Weighted clusters for the spin-1/2 Heisenberg model on the doubly decorated diamond lattice, J = (1, 0.8)

Spins 1/2 sit on the infinite diamond lattice with two extra sites in a row on every bond. Its 3D cell has ten sites (A1, A2, B1 to B8), and B3(0,−1,0) is B3 shifted by (0,−1,0) cells. Each cell's twelve bonds form two symmetry classes:
class 1, J₁ = 1: A1–B1, A1–B2, A1–B5, A1–B7, A2–B3(0,−1,0), A2–B4, A2–B6, A2–B8 (making four-arm stars)
class 2, J₂ = 0.8: B1–B3, B2–B4, B5–B6(1,0,0), B7–B8(0,0,−1) (making dimers)
H = Σ J Sᵢ·Sⱼ counts each bond once, with ħ = 1. Bound the ground-state energy per site, e.

Bounds are rounded outwards (lower ones down, upper ones up). Gaps and percentages come from the printed numbers.

Let c₁, c₂ be the means of ⟨S·S⟩ over each class. Then e = 0.8 c₁ + 0.32 c₂. Adding angular momenta shows c₁ + c₂ ≥ −1 on a two-arm star (B1, A1, B3) and 4c₁ ≥ −3/2 on a four-arm star (A1, B1, B2, B5, B7). Multiplying by 0.32 and 0.12 and summing gives e ≥ −0.5000.

Any state bounds e from above. These repeat a unit along the given cell vectors, perhaps with commuting or disjoint gates on top, so that interval arithmetic can evaluate them on the infinite lattice.
optimized unit | repeated by | e ≤
ten unentangled spins | (1,0,0) (0,1,0) (0,0,1) | −0.28 + 10⁻⁶
ten spins with 12 commuting gates exp(−iθSᶻSᶻ), one a bond, in local axes | (1,0,0) (0,1,0) (0,0,1) | −0.4060
one 10-site cluster | (1,0,0) (0,1,0) (0,0,1) | −0.3822
one 10-site cluster joined by two 4-site and one 2-site gate | (1,0,0) (0,1,0) (0,0,1) | −0.4226

For Anderson's cluster bound, spread one cell's total couplings, 8 for c₁ and 3.2 for c₂, over the matching terms in a cluster, to make an operator W. Averaged over its symmetry copies, ⟨W⟩ = 10e in the ground state, so e ≥ λ/10 for its lowest eigenvalue λ. The weights can be tuned, and other terms added with weights that cancel over equivalent places, since neither changes that average. These are five of 16 clusters tried with tuned weights, each the best trade-off of bound and simplicity in its size range:
I, A1 with one of its four neighbours and one further site: A1, B1, B3
II, A1 with its four neighbours and two further sites: A1, B1, B3, A2(0,1,0), B2, B5, B7
III, A1 with its four neighbours and six further sites: A1, B1, B2, B5, B7, B4, B6(1,0,0), B8(0,0,−1), A2, A2(1,0,0), A2(0,0,−1)
IV, A1 with its four neighbours and eight further sites: A1, B1, B2, B5, B7, B3, B4, B6(1,0,0), B8(0,0,−1), A2, A2(1,0,0), A2(0,1,0), A2(0,0,−1)
V, a class-2 bond with its two neighbours and twelve further sites: B1, B3, A1, A2(0,1,0), B2, B5, B7, B4(0,1,0), B6(0,1,0), B8(0,1,0), B4, B2(0,1,0), B6(1,0,0), B8(0,0,−1), B5(−1,1,0), B7(0,1,1)

The table has certified lower bounds on e, with the number of free weights in brackets. The gap is from a row's best bound to the best trial state's energy, relative to that energy's magnitude, 0.4226.
cluster | sites | bonds by class | equal weights | tuned weights | added pair terms | added four-site terms | gap | seconds
I | 3 | 1+1 | −0.6288 | none free | none free | not run | 49% | <0.1
II | 7 | 5+1 | −0.4769 | −0.4642 (2) | −0.4528 (4) | −0.4523 (6) | 7.0% | 0.1
III | 11 | 7+3 | −0.4847 | −0.4491 (2) | −0.4442 (6) | −0.4439 (63) | 5.0% | 2
IV | 13 | 8+4 | −0.4970 | −0.4434 (1) | −0.4432 (2) | none free | 4.9% | 0.7
V | 16 | 8+7 | −0.4544 | −0.4455 (2) | −0.4412 (7) | not run | 4.4% | 21
On V, tuned weights close 28% of the gap from −0.4544 and added pair terms 14%.

Number the sites of IV from 1 to 13. Each row's terms share its weight evenly.
for | terms | equal weight | mean in a ground state of that W | tuned weight
c₁ | 1–2, 1–3, 1–4, 1–5 | 4 | −0.353 | 7
c₁ | 6–12, 7–10, 8–11, 9–13 | 4 | −0.640 | 1
c₂ | 2–6, 3–7, 4–8, 5–9 | 3.2 | −0.311 | 3.2
Equal weights let c₁ be −0.640 on 6–12 but −0.353 on the equivalent 1–2. Tuning gives these two terms the weights 0.25 and 1.8, and both means become −0.343 in a mixture of the tuned W's lowest states. For total Sᶻ = 1/2, 3/2, 5/2, 7/2, 9/2, W's lowest levels are −4.4331, −4.4331, −4.1216, −3.4228, −2.5947, and no other sector goes below the least of them. With these rounded weights, interval Cholesky factorization proves W ≥ −4.4331, so e ≥ −0.4434.

That optimum still tells apart operators that the lattice makes equivalent. Added terms equalize the set below.
added terms | mean beforehand | weight
S·S on 1–6, 1–7, 1–8, 1–9 | 0.192 | 0.6
S·S on 2–12, 3–10, 4–11, 5–13 | 0.187 | −0.6
The three earlier weights are now 7.3, 0.7, 3.2. With this rounding, W ≥ −4.4316, so e ≥ −0.4432, a gain of 0.0002.

The best lower bound is the table's entry for V with added pair terms, whose certificate isn't printed. So −0.4412 ≤ e ≤ −0.4226, which is 0.1426 to 0.1612 below the unentangled state's −0.28. Quantum Monte Carlo on 640 sites at temperature 1/40 gives an uncertified −0.4298 ± 0.0001, 61% of the way from the lower bound to the upper.
uncertified mean | optimum of cluster V | best trial state | difference × coefficient in e
c₁ | −0.3338 | −0.3249 | 0.0071
c₂ | −0.5440 | −0.5085 | 0.0114
The last column adds up to 0.0185, which differs from cluster V's gap of 0.0186 owing to rounding.

Retuning cluster IV, without added terms, at other values of J₂ gives these bounds, beside its uncertified means:
J₂ | e ≥ | c₁ | c₂
0.2 | −0.3289 | −0.37 | −0.40
0.4 | −0.3636 | −0.36 | −0.46
0.6 | −0.4021 | −0.35 | −0.50
1 | −0.4866 | −0.33 | −0.55
1.2 | −0.5315 | −0.32 | −0.57
1.6 | −0.6255 | −0.30 | −0.60
Used as a trial state at another J₂, the original ground state has energy e + (0.4 c₂)(J₂ − 0.8), which can't be below that row's bound. Since e ≤ −0.4226, J₂ = 1.6 gives c₂ ≥ (−0.6255 + 0.4226)/0.32 ≥ −0.635 and J₂ = 0.2 gives c₂ ≤ (−0.3289 + 0.4226)/(−0.24) ≤ −0.390.